Weighted clusters for the spin-1/2 Heisenberg model on the pendant-spin dice lattice, J = (1, 1, 1)

Spins 1/2 sit on the infinite dice lattice with one extra site hanging from every site. Its 2D cell has six sites (A, B1, B2, C1, C2, D), and B1(1,0) is B1 shifted by (1,0) cells. Each cell's nine bonds form three symmetry classes:
class 1, J₁ = 1: A–B1, A–B1(1,0), A–B1(0,1), A–B2, A–B2(−1,0), A–B2(0,−1) (making a connected net)
class 2, J₂ = 1: B1–C2, B2–C1 (to the pendant sites, making dimers)
class 3, J₃ = 1: A–D (to the pendant sites, making dimers)
H = Σ J Sᵢ·Sⱼ counts each bond once, with ħ = 1. Bound the ground-state energy per site, e.

Bounds are rounded outwards (lower ones down, upper ones up). Unless stated otherwise, gaps and percentages come from the printed numbers.

Let c₁, c₂, c₃ be the means of ⟨S·S⟩ over each class. Then e = c₁ + (1/3)c₂ + (1/6)c₃. Adding angular momenta shows 2c₁ + c₃ ≥ −5/4 on a three-arm star (A, B1, B2, D) and 2c₁ + c₂ ≥ −5/4 on a three-arm star (B1, A, C2, A(−1,0)). Multiplying by 1/6 and 1/3 and summing gives e ≥ −0.6250.

Any state bounds e from above. These repeat a unit along the given cell vectors, perhaps with commuting or disjoint gates on top, so that interval arithmetic can evaluate them on the infinite lattice.
optimized unit | repeated by | e ≤
six unentangled spins | (1,0) (0,1) | −0.375 + 10⁻⁶
six spins with 9 commuting gates exp(−iθSᶻSᶻ), one a bond, in local axes | (1,0) (0,1) | −0.4839
one 16-site and one 2-site cluster | (1,1) (1,−2) | −0.4717
one 16-site and one 8-site cluster joined by three 4-site gates | (2,0) (0,2) | −0.4883

For Anderson's cluster bound, spread one cell's total couplings, 6 for c₁, 2 for c₂ and 1 for c₃, over the matching terms in a cluster, to make an operator W. Averaged over its symmetry copies, ⟨W⟩ = 6e in the ground state, so e ≥ λ/6 for its lowest eigenvalue λ. The weights can be tuned, and other terms added with weights that cancel over equivalent places, since neither changes that average. These are six of 37 clusters tried with tuned weights, each the best trade-off of bound and simplicity in its size range, except V, picked as a weaker contrast:
I, a class-1 bond with four of its nine neighbours: A, B1, C2, D, A(−1,0), A(0,−1)
II, B1 with its four neighbours and three further sites: B1, A, C2, A(−1,0), A(0,−1), B2(−1,0), B2(0,−1), D
III, A with its seven neighbours and three further sites: A, B1, B2(−1,0), B2(0,−1), B2, B1(1,0), B1(0,1), D, C2, A(−1,0), A(0,−1)
IV, a class-1 bond with its nine neighbours and two further sites: A, B1, C2, D, B2, B2(−1,0), B2(0,−1), A(−1,0), A(0,−1), B1(1,0), B1(0,1), C1(−1,0), C1(0,−1)
V, B1 with three of its four neighbours and nine further sites: B1, A, A(−1,0), A(0,−1), B2(−1,0), B2(0,−1), B2(−1,−1), D, D(−1,0), D(0,−1), C1(−1,0), C1(0,−1), C1(−1,−1)
VI, a class-1 bond with its nine neighbours and three further sites: A, B1, C2, D, B2, B2(−1,0), B2(0,−1), A(−1,0), A(0,−1), B2(−1,−1), B1(1,0), B1(0,1), C1(−1,0), C1(0,−1)

The table has certified lower bounds on e, with the number of free weights in brackets. The gap is from a row's best bound to the best trial state's energy, relative to that energy's magnitude, 0.4883.
cluster | sites | bonds by class | equal weights | tuned weights | added pair terms | added four-site terms | gap | seconds
I | 6 | 3+1+1 | −0.5880 | −0.5836 (1) | −0.5761 (3) | −0.5761 (8) | 18% | <0.1
II | 8 | 7+1+1 | −0.6574 | −0.5692 (3) | −0.5691 (6) | −0.5691 (28) | 17% | 0.2
III | 11 | 10+1+1 | −0.6146 | −0.5426 (5) | −0.5282 (18) | not run | 8.2% | 0.4
IV | 13 | 10+3+1 | −0.5563 | −0.5362 (6) | −0.5256 (27) | not run | 7.6% | 2
V | 13 | 9+3+3 | −0.5755 | −0.5690 (1) | −0.5675 (2) | −0.5664 (10) | 16% | 2
VI | 14 | 12+3+1 | −0.5746 | −0.5351 (7) | −0.5226 (33) | not run | 7.0% | 5
On VI, tuned weights close 46% of the gap from −0.5746 and added pair terms 14%. The 11 sites of III beat the 13 of V by 0.0382.

Number the sites of VI from 1 to 14. Each row's terms share its weight evenly.
for | terms | equal weight | mean in a ground state of that W | tuned weight
c₁ | 1–2 | 0.5 | −0.192 | 1.3
c₁ | 1–5 | 0.5 | −0.292 | 0.5
c₁ | 1–6, 1–7 | 1 | −0.173 | 1.6
c₁ | 1–11, 1–12 | 1 | −0.292 | 1
c₁ | 2–8, 2–9 | 1 | −0.304 | 1.2
c₁ | 6–8, 7–9 | 1 | −0.262 | 0.3
c₁ | 8–10, 9–10 | 1 | −0.465 | 0.1
c₂ | 2–3 | 2/3 | −0.539 | 1.3
c₂ | 6–13, 7–14 | 4/3 | −0.638 | 0.7
c₃ | 1–4 | 1 | −0.498 | 1
Equal weights let c₁ be −0.465 on 8–10 but −0.173 on the equivalent 1–6. Tuning gives these two terms the weights 0.050 and 0.80, and both means become −0.281 in a mixture of the tuned W's lowest states. For total Sᶻ = 0, 1, 2, 3, 4, W's lowest levels are −3.2115, −3.2115, −3.1239, −2.9767, −2.7077, and no other sector goes below the least of them. With these rounded weights, interval Cholesky factorization proves W ≥ −3.2115, so e ≥ −0.5353. The table's −0.5351 comes from a separate certificate, with the weights tuned to seven decimals.

That optimum still tells apart operators that the lattice makes equivalent. Added terms equalize the sets (a), (b) and (c) in turn, each the best of up to four tried, using ten of the 26 further free weights.
set | added terms | mean just before its turn | weight
(a) | S·S on 2–6, 2–7 | 0.155 | 0.177
(a) | S·S on 2–10 | 0.145 | −0.855
(a) | S·S on 5–11, 5–12 | 0.250 | 0.329
(a) | S·S on 6–12, 7–11 | 0.206 | 0.349
(b) | S·S on 2–11, 2–12 | 0.175 | −0.019
(b) | S·S on 5–6, 5–7 | 0.205 | 0.112
(b) | S·S on 6–7 | 0.167 | −0.175
(b) | S·S on 6–10, 7–10 | 0.166 | −0.061
(b) | S·S on 11–12 | 0.246 | 0.143
(c) | S·S on 2–13, 2–14 | −0.169 | 0.418
(c) | S·S on 3–6, 3–7 | −0.197 | −0.099
(c) | S·S on 3–10 | −0.212 | −0.341
(c) | S·S on 11–14, 12–13 | −0.182 | 0.022
The ten earlier weights are now 1.329, 0.653, 1.525, 1.315, 1.143, 0.15, −0.115, 1.465, 0.535, 1. With this rounding, W ≥ −3.1521, so e ≥ −0.5254, a gain of 0.0099. With unrounded weights, the three steps bring 62%, 23% and 15% of the gain. The table's −0.5226 comes from a separate certificate, with all 33 free weights tuned to seven decimals.

The best lower bound is the table's entry for VI with added pair terms, whose certificate isn't printed. So −0.5226 ≤ e ≤ −0.4883, which is 0.1133 to 0.1476 below the unentangled state's −0.375. Quantum Monte Carlo on 864 sites at temperature 1/40 gives an uncertified −0.4974 ± 0.0001, 73% of the way from the lower bound to the upper.
uncertified mean | optimum of cluster VI | best trial state | difference × coefficient in e
c₁ | −0.2714 | −0.2488 | 0.0226
c₂ | −0.5512 | −0.5208 | 0.0101
c₃ | −0.4047 | −0.3962 | 0.0014
The last column adds up to 0.0341, which differs from cluster VI's gap of 0.0343 owing to rounding.

Retuning cluster IV, without added terms, at other values of J₃ gives these bounds, beside its uncertified means:
J₃ | e ≥ | c₁ | c₂ | c₃
0.25 | −0.4940 | −0.31 | −0.51 | −0.25
0.5 | −0.5060 | −0.30 | −0.52 | −0.32
0.75 | −0.5202 | −0.29 | −0.54 | −0.36
1.25 | −0.5538 | −0.27 | −0.57 | −0.44
1.5 | −0.5728 | −0.26 | −0.59 | −0.47
2 | −0.6146 | −0.23 | −0.61 | −0.53
Used as a trial state at another J₃, the original ground state has energy e + ((1/6)c₃)(J₃ − 1), which can't be below that row's bound. Since e ≤ −0.4883, J₃ = 0.25 gives c₃ ≤ (−0.4940 + 0.4883)/(−0.125) ≤ 0.046.